Weighted clusters for the mixed-field Ising antiferromagnet on the stacked anisotropic triangular lattice, J = (1, 0.8, 0.5), g = 7, h = 2.5

Spins 1/2 with Pauli matrices X, Y, Z sit on the infinite stacked anisotropic triangular lattice (identical layers directly above each other). Its 3D cell has one site (A), and A(0,1,0) is A shifted by (0,1,0) cells. Each cell's four bonds form three symmetry classes:
class 1, J₁ = 1: A–A(0,1,0), A–A(1,−1,0) (in a layer, making sheets)
class 2, J₂ = 0.8: A–A(1,0,0) (in a layer, making chains)
class 3, J₃ = 0.5: A–A(0,0,1) (between layers, making chains)
H = Σ J ZᵢZⱼ − h Σ Xᵢ − g Σ Zᵢ counts each bond once, with g = 7 and h = 2.5. Bound the ground-state energy per site, e.

Bounds are rounded outwards (lower ones down, upper ones up). Gaps and percentages come from the printed numbers.

Let z₁, z₂, z₃ be the means of ⟨ZZ⟩ over each class, x that of ⟨X⟩ over the sites and m that of ⟨Z⟩ over the sites. Then e = 2z₁ + 0.8 z₂ + 0.5 z₃ − 2.5 x − 7m. A site's X term anticommutes with its half of its bonds plus its Z term, of norm 10.3. Their squares add, so e ≥ −√(2.5² + 10.3²) ≥ −10.5991.

Any state bounds e from above. These repeat a unit along the given cell vectors, perhaps with commuting or disjoint gates on top, so that interval arithmetic can evaluate them on the infinite lattice.
optimized unit | repeated by | e ≤
one unentangled spin | (1,0,0) (0,1,0) (0,0,1) | −5.0685
one spin with 4 commuting gates exp(−iθSᶻSᶻ), one a bond, in local axes | (1,0,0) (0,1,0) (0,0,1) | −5.1139
one 16-site cluster | (2,−2,−1) (1,2,−1) (1,0,2) | −5.0994
one 15-site cluster joined by three 4-site and one 3-site gate | (2,1,0) (2,−2,1) (1,−1,−2) | −5.1110

For Anderson's cluster bound, spread one cell's total couplings, 2 for z₁, 0.8 for z₂, 0.5 for z₃, −2.5 for x and −7 for m, over the matching terms in a cluster, to make an operator W. Averaged over its symmetry copies, ⟨W⟩ = e in the ground state, so e ≥ λ for its lowest eigenvalue λ. The weights can be tuned, and other terms added with weights that cancel over equivalent places, since neither changes that average. These are five of 34 clusters tried with tuned weights, each the best trade-off of bound and simplicity in its size range, except III, picked as a weaker contrast:
I, a square with two of its 20 neighbours: A, A(1,0,0), A(1,0,1), A(0,0,1), A(0,1,0), A(1,−1,0)
II, a triangle with five of its 15 neighbours: A, A(1,0,0), A(0,1,0), A(1,−1,0), A(1,1,0), A(−1,1,0), A(0,1,1), A(0,1,−1)
III, a class-2 bond with four of its twelve neighbours and four further sites: A, A(1,0,0), A(0,0,1), A(0,0,−1), A(1,0,1), A(1,0,−1), A(0,1,1), A(0,1,−1), A(1,−1,1), A(1,−1,−1)
IV, A with its eight neighbours and two further sites: A, A(1,0,0), A(−1,0,0), A(0,0,1), A(0,0,−1), A(0,1,0), A(0,−1,0), A(1,−1,0), A(−1,1,0), A(1,−2,0), A(−1,2,0)
V, A with its eight neighbours and four further sites: A, A(1,0,0), A(−1,0,0), A(0,0,1), A(0,0,−1), A(0,1,0), A(0,−1,0), A(1,−1,0), A(−1,1,0), A(1,0,1), A(1,0,−1), A(−1,0,1), A(−1,0,−1)

The table has certified lower bounds on e, with the number of free weights in brackets. The gap is from a row's best bound to the best trial state's energy, relative to that energy's magnitude, 5.1139.
cluster | sites | bonds by class | equal weights | tuned weights | added pair terms | added three-site terms | gap | seconds
I | 6 | 4+2+2 | −5.5799 | −5.1726 (5) | −5.1721 (12) | −5.1721 (26) | 1.1% | 0.6
II | 8 | 6+3+2 | −6.0309 | −5.1515 (11) | −5.1469 (31) | −5.1466 (77) | 0.64% | 9
III | 10 | 8+3+4 | −5.4495 | −5.1726 (5) | −5.1686 (17) | −5.1684 (45) | 1.1% | 3
IV | 11 | 12+4+2 | −6.1965 | −5.1308 (11) | −5.1270 (40) | −5.1268 (172) | 0.25% | 55
V | 13 | 8+8+6 | −6.1938 | −5.1316 (12) | −5.1290 (54) | not run | 0.30% | 45
On IV, tuned weights close 98% of the gap from −6.1965, added pair terms 0.35% and added three-site terms 0.018%. The 8 sites of II beat the 10 of III by 0.0218.

Number the sites of IV from 1 to 11. Each row's terms share its weight evenly.
for | terms | equal weight | mean in a ground state of that W | tuned weight
z₁ | 1–6, 1–7, 1–8, 1–9 | 2/3 | −0.775 | 1.661
z₁ | 2–6, 2–8, 3–7, 3–9 | 2/3 | 0.739 | 0.235
z₁ | 6–11, 7–10, 8–10, 9–11 | 2/3 | 0.664 | 0.104
z₂ | 1–2, 1–3 | 0.4 | −0.876 | 0.661
z₂ | 6–9, 7–8 | 0.4 | 0.637 | 0.139
z₃ | 1–4, 1–5 | 0.5 | −0.919 | 0.5
x | 1 | −5/22 | 0.307 | −1.882
x | 2, 3 | −5/11 | 0.388 | −0.112
x | 4, 5 | −5/11 | 0.253 | −0.06
x | 6, 7, 8, 9 | −10/11 | 0.579 | −0.443
x | 10, 11 | −5/11 | 0.542 | −0.003
m | 1 | −7/11 | −0.949 | −3.734
m | 2, 3 | −14/11 | 0.920 | −0.74
m | 4, 5 | −14/11 | 0.967 | −0.413
m | 6, 7, 8, 9 | −28/11 | 0.810 | −2.036
m | 10, 11 | −14/11 | 0.837 | −0.077
Equal weights let m be −0.949 on site 1 but 0.967 on the equivalent site 4. Tuning gives these two terms the weights −3.7 and −0.21, and both means become 0.659 in a mixture of the tuned W's lowest states. With these rounded weights, interval Cholesky factorization proves W ≥ −5.1308, so e ≥ −5.1308.

The best lower bound is the table's entry for IV with added three-site terms, whose certificate isn't printed. So −5.1268 ≤ e ≤ −5.1139, which is 0.0454 to 0.0583 below the unentangled state's −5.0685. Diagonalizing 16 sites with periods (2,−2,−1) (1,2,−1) (1,0,2) gives an uncertified −5.1178.
uncertified mean | optimum of cluster IV | best trial state | difference × coefficient in e
z₁ | 0.3984 | 0.4244 | 0.0520
z₂ | 0.4042 | 0.4314 | 0.0218
z₃ | 0.4052 | 0.4352 | 0.0150
x | 0.7239 | 0.7255 | −0.0040
m | 0.6628 | 0.6731 | −0.0721
The last column adds up to 0.0127, which differs from cluster IV's gap of 0.0129 owing to rounding.

Retuning cluster IV, without added terms, at other values of g gives these bounds, beside some of its uncertified means:
g | e ≥ | m
1 | −2.9138 | 0.09
3 | −3.2783 | 0.27
5 | −4.0061 | 0.46
9 | −6.6097 | 0.81
11 | −8.3215 | 0.89
15 | −12.0595 | 0.96
Used as a trial state at another g, the original ground state has energy e + (−m)(g − 7), which can't be below that row's bound. Since e ≤ −5.1139, g = 9 gives m ≤ (−6.6097 + 5.1139)/(−2) ≤ 0.748 and g = 5 gives m ≥ (−4.0061 + 5.1139)/2 ≥ 0.553.